Conserved strings in an Ising model with transverse fields on some sites on a graph of six sites and ten bonds

Each site has a spin ½ with Pauli matrices X, Y, Z, and a string is a product of these. Find the lowest eigenvalue E₀, and the next, of
  (a) H = Z₁Z₂ + Z₂Z₃ + 2Z₂Z₄ + Z₂Z₅ + Z₃Z₄ + 4Z₃Z₅ + 4Z₃Z₆ + Z₄Z₅ + 2Z₄Z₆ + 4Z₅Z₆ − 2X₅
  (b) H = −2Z₁Z₂ − 2Z₂Z₃ − 2Z₂Z₄ − 2Z₂Z₅ − 2Z₃Z₄ − 2Z₃Z₅ − 2Z₃Z₆ − 2Z₄Z₅ − 2Z₄Z₆ − 2Z₅Z₆ − X₄
  (c) H = Z₁Z₂ + 3Z₂Z₃ + 3Z₂Z₄ + 3Z₂Z₅ + Z₃Z₄ + Z₃Z₅ + 3Z₃Z₆ + Z₄Z₅ + Z₄Z₆ + 3Z₅Z₆ − 2X₁ − 2X₃

Lower bounds are rounded down. Percentages come from the rounded numbers as printed.

(a) A sum Σ aP of mutually anticommuting strings squares to Σ a², so it is at least −√(Σ a²). Splitting the terms into such groups,
  −2X₅ + 4Z₃Z₅ ≥ −√(4 + 16) = −2√5
  Z₁Z₂ + Z₂Z₃ + 2Z₂Z₄ + Z₃Z₄ + Z₂Z₅ + Z₄Z₅ + 4Z₃Z₆ + 2Z₄Z₆ + 4Z₅Z₆ ≥ −17 (term by term)
and E₀ ≥ −17 − 2√5 ≥ −21.4722.

The independent strings q₁ = Z₁Z₂, q₂ = Z₂Z₃, q₃ = Z₂Z₄ and q₄ = Z₂Z₆ commute with each other and with every term, so each can be set to ±1. Since Z₃Z₅ = q₂·Z₂Z₅, Z₄Z₅ = q₃·Z₂Z₅, Z₅Z₆ = q₄·Z₂Z₅, Z₁Z₂ = q₁, Z₂Z₃ = q₂, Z₂Z₄ = q₃, Z₃Z₄ = q₂q₃, Z₃Z₆ = q₂q₄, Z₄Z₆ = q₃q₄,
  H = q₁ + q₂ + 2q₃ + q₂q₃ + 4q₂q₄ + 2q₃q₄ + (1 + 4q₂ + q₃ + 4q₄)Z₂Z₅ − 2X₅.
Here Z₂Z₅ and X₅ anticommute. In a sector their sum is traceless, and gives a square root with either sign.

Each row is a sector. Its lowest level is the constant, if any, minus the length of each vector of coefficients.
q₁ q₂ q₃ q₄ | constant | coefficients of Z₂Z₅, X₅ | lowest level
+ + + + | 11 | (10, −2) | 11 − 2√26 ≈ 0.802
+ + + − | −1 | (2, −2) | −1 − 2√2 ≈ −3.828
+ + − + | 1 | (8, −2) | 1 − 2√17 ≈ −7.246
+ + − − | −3 | (0, −2) | −5
+ − + + | −1 | (2, −2) | −1 − 2√2 ≈ −3.828
+ − + − | 3 | (−6, −2) | 3 − 2√10 ≈ −3.325
+ − − + | −7 | (0, −2) | −9
+ − − − | 5 | (−8, −2) | 5 − 2√17 ≈ −3.246
− + + + | 9 | (10, −2) | 9 − 2√26 ≈ −1.198
− + + − | −3 | (2, −2) | −3 − 2√2 ≈ −5.828
− + − + | −1 | (8, −2) | −1 − 2√17 ≈ −9.246
− + − − | −5 | (0, −2) | −7
− − + + | −3 | (2, −2) | −3 − 2√2 ≈ −5.828
− − + − | 1 | (−6, −2) | 1 − 2√10 ≈ −5.325
− − − + | −9 | (0, −2) | −11
− − − − | 3 | (−8, −2) | 3 − 2√17 ≈ −5.246

Each choice of the q's and of the roots' signs holds two states. So E₀ = −11, with two states. The next level is −1 − 2√17, and the gap is 10 − 2√17 ≈ 1.7538. The first bound was 95% too low.

(b) Grouping the terms,
  −X₄ − 2Z₂Z₄ ≥ −√(1 + 4) = −√5
  −2Z₁Z₂ − 2Z₂Z₃ − 2Z₃Z₄ − 2Z₂Z₅ − 2Z₃Z₅ − 2Z₄Z₅ − 2Z₃Z₆ − 2Z₄Z₆ − 2Z₅Z₆ ≥ −18 (term by term)
and E₀ ≥ −18 − √5 ≥ −20.2361.

The independent strings q₁ = Z₁Z₂, q₂ = Z₂Z₃, q₃ = Z₂Z₅ and q₄ = Z₂Z₆ commute with each other and with every term, so each can be set to ±1. Since Z₃Z₄ = q₂·Z₂Z₄, Z₄Z₅ = q₃·Z₂Z₄, Z₄Z₆ = q₄·Z₂Z₄, Z₁Z₂ = q₁, Z₂Z₃ = q₂, Z₂Z₅ = q₃, Z₃Z₅ = q₂q₃, Z₃Z₆ = q₂q₄, Z₅Z₆ = q₃q₄,
  H = −2q₁ − 2q₂ − 2q₃ − 2q₂q₃ − 2q₂q₄ − 2q₃q₄ + (−2 − 2q₂ − 2q₃ − 2q₄)Z₂Z₄ − X₄.
Here Z₂Z₄ and X₄ anticommute. In a sector their sum is traceless, and gives a square root with either sign.

q₁ q₂ q₃ q₄ | constant | coefficients of Z₂Z₄, X₄ | lowest level
+ + + + | −12 | (−8, −1) | −12 − √65 ≈ −20.062
+ + + − | −4 | (−4, −1) | −4 − √17 ≈ −8.123
+ + − + | 0 | (−4, −1) | −√17 ≈ −4.123
+ + − − | 0 | (0, −1) | −1
+ − + + | 0 | (−4, −1) | −√17 ≈ −4.123
+ − + − | 0 | (0, −1) | −1
+ − − + | 4 | (0, −1) | 3
+ − − − | −4 | (4, −1) | −4 − √17 ≈ −8.123
− + + + | −8 | (−8, −1) | −8 − √65 ≈ −16.062
− + + − | 0 | (−4, −1) | −√17 ≈ −4.123
− + − + | 4 | (−4, −1) | 4 − √17 ≈ −0.123
− + − − | 4 | (0, −1) | 3
− − + + | 4 | (−4, −1) | 4 − √17 ≈ −0.123
− − + − | 4 | (0, −1) | 3
− − − + | 8 | (0, −1) | 7
− − − − | 0 | (4, −1) | −√17 ≈ −4.123

Each choice of the q's and of the roots' signs holds two states. So E₀ = −12 − √65 ≈ −20.0623, with two states. The next level is −8 − √65, and the gap is 4. The first bound was 0.87% too low.

(c) Grouping the terms,
  −2X₁ + Z₁Z₂ ≥ −√(4 + 1) = −√5
  −2X₃ + 3Z₂Z₃ ≥ −√(4 + 9) = −√13
  3Z₂Z₄ + Z₃Z₄ + 3Z₂Z₅ + Z₃Z₅ + Z₄Z₅ + 3Z₃Z₆ + Z₄Z₆ + 3Z₅Z₆ ≥ −16 (term by term)
and E₀ ≥ −16 − √5 − √13 ≥ −21.8417.

The independent strings q₁ = Z₂Z₄, q₂ = Z₂Z₅ and q₃ = Z₂Z₆ commute with each other and with every term, so each can be set to ±1. Since Z₃Z₄ = q₁·Z₂Z₃, Z₃Z₅ = q₂·Z₂Z₃, Z₃Z₆ = q₃·Z₂Z₃, Z₂Z₄ = q₁, Z₂Z₅ = q₂, Z₄Z₅ = q₁q₂, Z₄Z₆ = q₁q₃, Z₅Z₆ = q₂q₃,
  H = 3q₁ + 3q₂ + q₁q₂ + q₁q₃ + 3q₂q₃ + Z₁Z₂ − 2X₁ + (3 + q₁ + q₂ + 3q₃)Z₂Z₃ − 2X₃.
Here Z₁Z₂ and X₁ anticommute, and Z₂Z₃ and X₃ anticommute, while the two groups commute. In a sector both groups and their product are traceless, so each gives a square root with either sign.

q₁ q₂ q₃ | constant | coefficients of Z₁Z₂, X₁ | coefficients of Z₂Z₃, X₃ | lowest level
+ + + | 11 | (1, −2) | (8, −2) | 11 − √5 − 2√17 ≈ 0.518
+ + − | 3 | (1, −2) | (2, −2) | 3 − 2√2 − √5 ≈ −2.064
+ − + | −3 | (1, −2) | (6, −2) | −3 − √5 − 2√10 ≈ −11.561
+ − − | 1 | (1, −2) | (0, −2) | −1 − √5 ≈ −3.236
− + + | 1 | (1, −2) | (6, −2) | 1 − √5 − 2√10 ≈ −7.561
− + − | −3 | (1, −2) | (0, −2) | −5 − √5 ≈ −7.236
− − + | −9 | (1, −2) | (4, −2) | −9 − 3√5 ≈ −15.708
− − − | −1 | (1, −2) | (−2, −2) | −1 − 2√2 − √5 ≈ −6.064

Each choice of the q's and of the roots' signs holds two states. So E₀ = −9 − 3√5 ≈ −15.7082, with two states. The next level is −3 − √5 − 2√10, and the gap is 6 + 2√5 − 2√10 ≈ 4.1476. The first bound was 39% too low.